Bottom of the lowest band, from local energies, in an orthorhombic lattice with space group Pnn2

A particle in the infinite continuum has H = −∇² + V, where

V = 2.5 C₁ − 2.5 C₂ + 2 C₃ + 4 C₄
C₁ = cos x cos z
C₂ = cos x sin z
C₃ = cos y cos z
C₄ = sin x sin y cos z

The coordinates are the phases bᵢ·r of the cell's reciprocal basis, so ∇² = ∂x² + 1.5∂y² + 0.5∂z², with energies in units of ħ²b₁²/2m. Reciprocal vectors G = (h, j, l) have integer entries, and |G|² = h² + 1.5j² + 0.5l². Bound the least energy E₀, which is measured from V's mean.

Bounds are rounded outwards (lower ones down, upper ones up). Percentages come from the printed numbers.

Term by term V ≥ −(2.5×1 + 2.5×1 + 2×1 + 4×1) = −11, and subdividing the cell proves V ≥ v = −5.53. To improve on E₀ ≥ −5.53, write H = (∇ + ∇S)†·(∇ + ∇S) + ε, with S real and periodic. Here ε = V + ∇²S − |∇S|² is the local energy of exp(−S). The first term is nonnegative and annihilates exp(−S), so min ε ≤ E₀ ≤ max ε (Barta).

Build S from C₁, C₂, C₃ and C₄. Each symmetrized wave C below has −∇²C = tC, so its coefficient in ∇Cᵢ·∇Cⱼ is that in CᵢCⱼ times (tᵢ + tⱼ − t)/2.

wave | t | size at most
C₁ | 1.5 | 1
C₂ | 1.5 | 1
C₃ | 2 | 1
C₄ | 3 | 1
C₅ = cos 2z | 2 | 1
C₆ = sin 2z | 2 | 1
C₇ = cos x cos y | 2.5 | 1
C₈ = cos 2x | 4 | 1
C₉ = cos x cos y cos 2z | 4.5 | 1
C₁₀ = cos x cos y sin 2z | 4.5 | 1
C₁₁ = sin 2x sin y | 5.5 | 1
C₁₂ = cos 2x cos 2z | 6 | 1
C₁₃ = cos 2x sin 2z | 6 | 1
C₁₄ = cos 2y | 6 | 1
C₁₅ = sin x sin 2y | 7 | 1
C₁₆ = sin 2x sin y cos 2z | 7.5 | 1
C₁₇ = sin 2x sin y sin 2z | 7.5 | 1
C₁₈ = cos 2y cos 2z | 8 | 1
C₁₉ = sin x sin 2y cos 2z | 9 | 1
C₂₀ = cos 2x cos 2y | 10 | 1
C₂₁ = cos 2x cos 2y cos 2z | 12 | 1

C₁² = 1/4 + (1/4) C₅ + (1/4) C₈ + (1/4) C₁₂, so |∇C₁|² = 3/8 + (1/8) C₅ − (1/8) C₈ − (3/8) C₁₂
C₁C₂ = (1/4) C₆ + (1/4) C₁₃, so ∇C₁·∇C₂ = (1/8) C₆ − (3/8) C₁₃
C₁C₃ = (1/2) C₇ + (1/2) C₉, so ∇C₁·∇C₃ = (1/4) C₇ − (1/4) C₉
C₁C₄ = (1/4) C₁₁ + (1/4) C₁₆, so ∇C₁·∇C₄ = −(1/8) C₁₁ − (3/8) C₁₆
C₂² = 1/4 − (1/4) C₅ + (1/4) C₈ − (1/4) C₁₂, so |∇C₂|² = 3/8 − (1/8) C₅ − (1/8) C₈ + (3/8) C₁₂
C₂C₃ = (1/2) C₁₀, so ∇C₂·∇C₃ = −(1/4) C₁₀
C₂C₄ = (1/4) C₁₇, so ∇C₂·∇C₄ = −(3/8) C₁₇
C₃² = 1/4 + (1/4) C₅ + (1/4) C₁₄ + (1/4) C₁₈, so |∇C₃|² = 1/2 + (1/4) C₅ − (1/4) C₁₄ − (1/2) C₁₈
C₃C₄ = (1/4) C₁₅ + (1/4) C₁₉, so ∇C₃·∇C₄ = −(1/4) C₁₅ − (1/2) C₁₉
C₄² = 1/8 + (1/8) C₅ − (1/8) C₈ − (1/8) C₁₂ − (1/8) C₁₄ − (1/8) C₁₈ + (1/8) C₂₀ + (1/8) C₂₁, so |∇C₄|² = 3/8 + (1/4) C₅ − (1/8) C₈ + (1/8) C₁₈ − (1/4) C₂₀ − (3/8) C₂₁

For S = s₁C₁ + s₂C₂ + s₃C₃ + s₄C₄, ε has mean −0.375 s₁² − 0.375 s₂² − 0.5 s₃² − 0.375 s₄², and its terms include C₁ times 2.5 − 1.5 s₁, C₂ times −2.5 − 1.5 s₂, C₃ times 2 − 2 s₃ and C₄ times 4 − 3 s₄.

The coefficients 5/3, −5/3, 1 and 4/3 would make ∇²S cancel V. Tuned for a term-by-term estimate, S = −0.51 C₂ + 0.37 C₃ + 0.74 C₄ gives
ε = −0.3713375 + 2.5 C₁ − 1.735 C₂ + 1.26 C₃ + 1.78 C₄ − 0.1386125 C₅ + 0.1009625 C₈ − 0.09435 C₁₀ − 0.0975375 C₁₂ + 0.034225 C₁₄ + 0.1369 C₁₅ − 0.28305 C₁₇ + 0.2738 C₁₉ + 0.1369 C₂₀ + 0.20535 C₂₁.
The waves add up to at most 8.777 in size, so E₀ ≥ −9.15, which is no better than v.

Tuned for the true minimum, S = 0.72 C₁ − 0.65 C₂ + 0.53 C₃ + 0.73 C₄ gives
ε = −0.693125 + 1.42 C₁ − 1.525 C₂ + 0.94 C₃ + 1.81 C₄ − 0.2154375 C₅ + 0.117 C₆ − 0.1908 C₇ + 0.184225 C₈ + 0.1908 C₉ − 0.17225 C₁₀ + 0.1314 C₁₁ + 0.0359625 C₁₂ − 0.351 C₁₃ + 0.070225 C₁₄ + 0.19345 C₁₅ + 0.3942 C₁₆ − 0.355875 C₁₇ + 0.0738375 C₁₈ + 0.3869 C₁₉ + 0.133225 C₂₀ + 0.1998375 C₂₁.
Subdivision proves −3.00 ≤ ε ≤ 2.9 everywhere.

Since min ε is concave in S, it can be maximized numerically, and then proved by subdivision. The listed waves join S in order of their terms' sizes in the last ε above. The shortfall is measured from the upper end of −2.293 ≤ E₀ ≤ −2.292, which Ritz's method and a Schur complement give in 489 fully symmetric functions (the ground state is positive, so it has that symmetry).

waves in S | rounded coefficients of C₁, C₂, C₃, C₄ | E₀ ≥ | relative shortfall | time
C₁, C₂, C₃ and C₄ | 0.72, −0.64, 0.53, 0.73 | −2.992 | 31% | 91 ms
+ C₁₆, C₁₉ | 0.79, −0.67, 0.61, 0.80 | −2.920 | 27% | 0.4 s
+ C₅, C₁₃, C₁₇ | 0.88, −0.94, 0.62, 0.85 | −2.761 | 20% | 0.9 s
+ C₇, C₈, C₉, C₁₅, C₂₁ | 0.92, −0.94, 0.65, 0.94 | −2.700 | 18% | 3.1 s
+ C₆, C₁₀, C₁₁, C₁₂, C₁₄, C₁₈, C₂₀ | 1.0, −0.80, 0.67, 0.92 | −2.515 | 9.7% | 0.6 s
+ 21 more from the previous row's ε | 1.1, −0.77, 0.68, 1.00 | −2.428 | 5.9% | 1.4 s

Add one wave to C₁, C₂, C₃ and C₄ and optimize again, for six of the 17 others. C₅ with a rounded coefficient of −0.064 gives E₀ ≥ −2.935 (removing 8.1% of the shortfall), C₁₃ with −0.027 gives −2.964 (4.0%) and C₁₉ with 0.023 gives −2.950 (6.0%). C₁₆, C₁₇ and C₂₁ each remove little or nothing.

Second-order perturbation theory gives −2.5²×(1/4)/1.5 − 2.5²×(1/4)/1.5 − 2²×(1/4)/2 − 4²×(1/8)/3 ≈ −3.250, which is provably too low, by about 42% of |E₀|.